Lower bounds from smaller clusters, for charges (+2, +2, −1, −1, −2) of masses (10, 10, 1, 1, 1)

Five point charges move in continuous three-dimensional space, with H = Σ pᵢ²/2mᵢ + Σᵢ<ⱼ qᵢqⱼ/rᵢⱼ and ħ = 1. Particles 1 to 5 have charges +2, +2, −1, −1, −2 and masses 10, 10, 1, 1, 1. E is the bottom of the spectrum, at zero total momentum, with identical particles symmetric in space. Labels such as 13 name groups of particles. Bound E by splitting H.

Bounds are rounded outwards (lower ones down, upper ones up). Gaps, and percentages of them, come from the printed numbers.

If H is split into pieces, E is at least the sum of their ground energies. An attraction −g/r with kinetic energy νk²/2, where the momentum k is conjugate to the separation, has the ground energy −g²/(2ν). An isolated pair has ν = 1/mᵢ + 1/mⱼ:
attracting pairs | g | ν | energy alone
13, 14, 23, 24 | 2 | 1.1 | −20/11
15, 25 | 4 | 1.1 | −80/11

Drop the repulsions (12, 34, 35, 45) and divide each particle's kinetic energy equally among its attractions. Rounded down, the pairs get ν₁₃ = ν₁₄ = ν₁₅ = ν₂₃ = ν₂₄ = ν₂₅ = 8/15, so E ≥ −½[4 × 4/(8/15) + 2 × 16/(8/15)] = −45.000. Better, particle 1 gives all to 15; 2 gives all to 25; 3 gives 0.5 to 13 and 0.5 to 23; 4 gives 0.5 to 14 and 0.5 to 24; 5 gives 0.5 to 15 and 0.5 to 25. Then ν₁₃ = ν₁₄ = ν₂₃ = ν₂₄ = 0.5; ν₁₅ = ν₂₅ = 0.6, and E ≥ −½[4 × 4/0.5 + 2 × 16/0.6] ≥ −42.667.

At zero total momentum p₁ can be eliminated, and any combination Σcₙpₙ with cⱼ − cᵢ = 1 (and c₁ = 0) is conjugate to the separation of i and j. A semidefinite program picks
k₁₃ = 0.128p₂ + p₃ + 0.086p₄ + 0.076p₅, ν₁₃ = 0.597
k₁₄ = 0.128p₂ + 0.086p₃ + p₄ + 0.076p₅, ν₁₄ = 0.597
k₁₅ = 0.327p₂ + 0.193p₃ + 0.193p₄ + p₅, ν₁₅ = 0.749
k₂₃ = −0.128p₂ + 0.872p₃ − 0.042p₄ − 0.053p₅, ν₂₃ = 0.597
k₂₄ = −0.128p₂ − 0.042p₃ + 0.872p₄ − 0.053p₅, ν₂₄ = 0.597
k₂₅ = −0.327p₂ − 0.134p₃ − 0.134p₄ + 0.673p₅, ν₂₅ = 0.749
To three decimals, Σνk² is 0.199p₂² + 1.098p₃² + 1.098p₄² + 1.098p₅² + 0.199p₂·p₃ + 0.199p₂·p₄ + 0.2p₂·p₅ + 0.201p₃·p₄ + 0.2p₃·p₅ + 0.2p₄·p₅, and twice the kinetic energy is 0.2p₂² + 1.1p₃² + 1.1p₄² + 1.1p₅² + 0.2p₂·p₃ + 0.2p₂·p₄ + 0.2p₂·p₅ + 0.2p₃·p₄ + 0.2p₃·p₅ + 0.2p₄·p₅. Unrounded, the latter minus the former is positive semidefinite. So E ≥ −½[4 × 4/0.597 + 2 × 16/0.749] ≥ −34.763.

A triple can also keep part of a repulsion. Each takes a positive part of the kinetic form, which fixes its three ν (rounded here, with their shares of the isolated values; the rest of each is spent in triples that lack that pair). Its energy is at least inf (hφ)/φ for its Hamiltonian h and any φ > 0 (Barta). Here log φ is a polynomial of 255 terms in compactified distances, and Bernstein expansions verify the infimum. With optimized shares:
134 (and likewise 234): potential −0.46/r₁₃ − 0.46/r₁₄ + 0.5/r₃₄, with ν₁₃ = 0.1609 (15%), ν₁₄ = 0.1609 (15%), ν₃₄ = 0.1229 (6.1%). Its pair 13 alone would have −0.6576, and the triple is above −0.6659.
135 (and likewise 145, 235, 245): potential −1.02/r₁₃ − 0.68/r₁₅ + 1/r₃₅, with ν₁₃ = 0.3428 (31%), ν₁₅ = 0.1535 (14%), ν₃₅ = 0.1186 (5.9%). Its pair 13 alone would have −1.518, and the triple is above −1.5318.
123 (and likewise 124): potential −0.52/r₁₃ − 0.52/r₂₃ + 0.4/r₁₂, with ν₁₃ = 0.2938 (27%), ν₂₃ = 0.2938 (27%), ν₁₂ < 0.0001. Its pair 13 alone would have −0.4602, and the triple is above −0.6794.
125: potential −2.64/r₁₅ − 2.64/r₂₅ + 3.2/r₁₂, with ν₁₅ = 0.7119 (65%), ν₂₅ = 0.7119 (65%), ν₁₂ = 0.0058 (2.9%). Its pair 15 alone would have −4.895, and the triple is above −4.9198.
So E ≥ −2 × 0.6659 − 4 × 1.5318 − 2 × 0.6794 − 4.9198 ≥ −13.738.

From above, 300 correlated Gaussians give E ≤ −10.768, in ball arithmetic. Relative to that energy:
pieces | E ≥ | gap | seconds
pairs, equal shares | −45.000 | 318% | –
pairs, tuned shares | −42.667 | 296% | –
pairs, mixed momenta | −34.763 | 223% | 0.03
triples | −13.738 | 28% | 110
Thus −13.738 ≤ E ≤ −10.768, from the row for triples. Triples close 88% of the gap that pairs leave.

The rest is uncertified. The triples' own trial energies add up to −13.613, so up to about 4.2% of their gap comes from bounding them, and the rest from the splitting. With the repulsions dropped, the best triples would give about −33.3. In the Gaussian state the repulsion is 6.36 (12), 0.893 (34) and 4.68 (35, 45), or 50% of the pairs' gap of 23.995. Each triple's mean in that state exceeds its bound. The last column is the loss, relative to |E|, of the best splitting without that triple and its copies.
triple | mean | excess, over all copies | loss without it
134 (×2) | −0.4732 | 0.3854 | 6.1%
135 (×4) | −1.0738 | 1.8320 | 37%
123 (×2) | −0.4461 | 0.4666 | 11%
125 | −4.6344 | 0.2854 | 77%

The relaxations' optimal ⟨1/r⟩, beside the Gaussian state's:
pairs | coupling | pairs' optimum | triples' optimum | Gaussians
12 | +4 | dropped | 1.1 | 1.59
13, 14, 23, 24 | −2 | 3.35 | 1.7 | 1.40
15, 25 | −4 | 5.34 | 2.5 | 2.78
34 | +1 | dropped | 0.50 | 0.893
35, 45 | +2 | dropped | 0.43 | 1.17